O(2) quantum rotors on the tetragonal lattice

Each site of the infinite tetragonal lattice (square layers directly above one another) has a unit vector n with 2 components, whose squared angular momentum L² has levels l². A site has 4 in-plane bonds and 2 interlayer bonds.
H = ½ Σ L_i² − Σ_in-plane n_i·n_j − 0.1 Σ_interlayer n_i·n_j.
Bound the ground-state energy per site, e.

Bounds are rounded outwards (lower ones down, upper ones up). Gaps come from the printed bounds.

Write the coupling as −2.1n·γn, where the matrix γ has 5/21 on in-plane bonds and 1/42 on interlayer bonds. Then −1 ≤ γ ≤ 1, and dropping L² gives e ≥ −2.1. Next give each bond the share |γ_ij| of its ends' kinetic energy. Its ground state is rotation invariant, and there it is |γ_ij| times the pendulum L² − 4.2 cos θ, with cos θ = n_i·n_j, which is tridiagonal on the zonal harmonics C_l, since cos θ C_l = ½(C_(l+1) + C_|l−1|). Its off-diagonal entries are negative, so putting any positive numbers in place of the C_l bounds it by the least ratio of a row's value to its C_l. Successive ratios C_l/C_(l−1) = 0.671, 0.327, 0.182, 0.126, 1, 1, … give at least −2.819. The shares add up to ½ per site, so e ≥ −1.410.

Completing a square gives L_i² ≥ div F_i − F_i² for any tangent field F_i. For a matrix B = b(γ), let F_i be the part of (Bn)_i tangent to the sphere, and s = n_i·(Bn)_i. Then L_i² ≥ B_ii − s + s² − (Bn)_i², and s² − s ≥ −1/4. What is left of H is a quadratic form in unit vectors, which its extreme eigenvalue bounds, so
e ≥ ½ tr b − 1/8 − ½ max(b² + 4.2γ),
with the trace taken per site and the maximum over −1 ≤ γ ≤ 1. Closed walks, with steps u = 5/21 and v = 1/42, give tr γ² = 4u² + 2v² = 67/294, tr γ⁴ = 36u⁴ + 48u²v² + 6v⁴ ≈ 0.117 and tr γ⁶ = 400u⁶ + 1080u⁴v² + 360u²v⁴ + 20v⁶ ≈ 0.0748, while tr γ = tr γ³ = tr γ⁵ = 0.
b = 1.59 − 1.32γ has tr b = 1.59 and b² + 4.2γ = 2.5281 + 0.0024γ + 1.7424γ² ≤ 4.273, so e ≥ −1.467.
b = 2.03 − 1.22γ − 0.69γ² has tr b ≈ 1.87276 and b² + 4.2γ = 4.1209 − 0.7532γ − 1.313γ² + 1.6836γ³ + 0.4761γ⁴ ≤ 4.215, so e ≥ −1.297.
b = 2.05 − 1.02γ − 0.58γ² − 0.4γ³ has tr b ≈ 1.91782 and b² + 4.2γ = 4.2025 + 0.018γ − 1.3376γ² − 0.4568γ³ + 1.1524γ⁴ + 0.464γ⁵ + 0.16γ⁶ ≤ 4.203, so e ≥ −1.268.
The spherical model's b = √(4.2 − 4.2γ) has tr b ≥ 1.9746 by Gauss quadrature, so e ≥ −1.238, which is the spin-wave energy less 1/8.

From above, independent rotors with |ψ|² = exp(κ cos θ) have ⟨cos θ⟩ = m(κ) = I₁(κ)/I₀(κ) and energy (1/8)κm − 2.1m². At κ = 4.1, m = 0.8673 and e ≤ −1.135. The bound from a Jastrow state, |ψ|² = exp(−0.77 × potential energy), is only −0.319.

The table collects the lower bounds, by the degree of b. Gaps to −1.135 are relative to the best trial state's zero-point energy, −1.135 + 2.1 = 0.965.
method | e ≥ | gap | seconds
single bonds | −1.410 | 28% | –
degree 1 | −1.467 | 34% | 0.005
degree 2 | −1.297 | 17% | 0.008
degree 3 | −1.268 | 14% | 0.01
degree 5 | −1.247 | 12% | 0.01
degree 8 | −1.240 | 11% | 0.06
square root | −1.238 | 11% | 0.1
So −1.238 ≤ e ≤ −1.135. Second-order perturbation theory gives −(2 × 1 + 0.01)/2 ≈ −1.005, above a trial state. Spin waves give −2.1 + 1/2 × 1.975 ≈ −1.11, above a trial state.
The structure factor S(k) averages to n² = 1 over the zone. For k ≠ 0, reflection positivity caps each component's susceptibility at 1/ε, with ε = 4.2(1 − γ(k)), and its double commutator with H is 1/2. So S(k) ≤ ½√(2/ε), whose average is at most ½√2 × 0.579. The rest, at least 0.59, must sit at k = 0, which proves long-range order.

With the coupling scaled, and the better lower bound's gap relative to the size of the upper bound:
factor | e ≥ (bonds) | e ≥ (square root) | e ≤ | state | gap
1/8 | −0.0623 | −0.0385 | −0.0140 | Jastrow | 175%
1/4 | −0.205 | −0.157 | −0.081 | product | 94%
1/2 | −0.574 | −0.477 | −0.385 | product | 24%
2 | −3.211 | −2.929 | −2.812 | product | 4.2%
4 | −6.987 | −6.551 | −6.412 | product | 2.2%
16 | −30.765 | −29.776 | −29.562 | product | 0.72%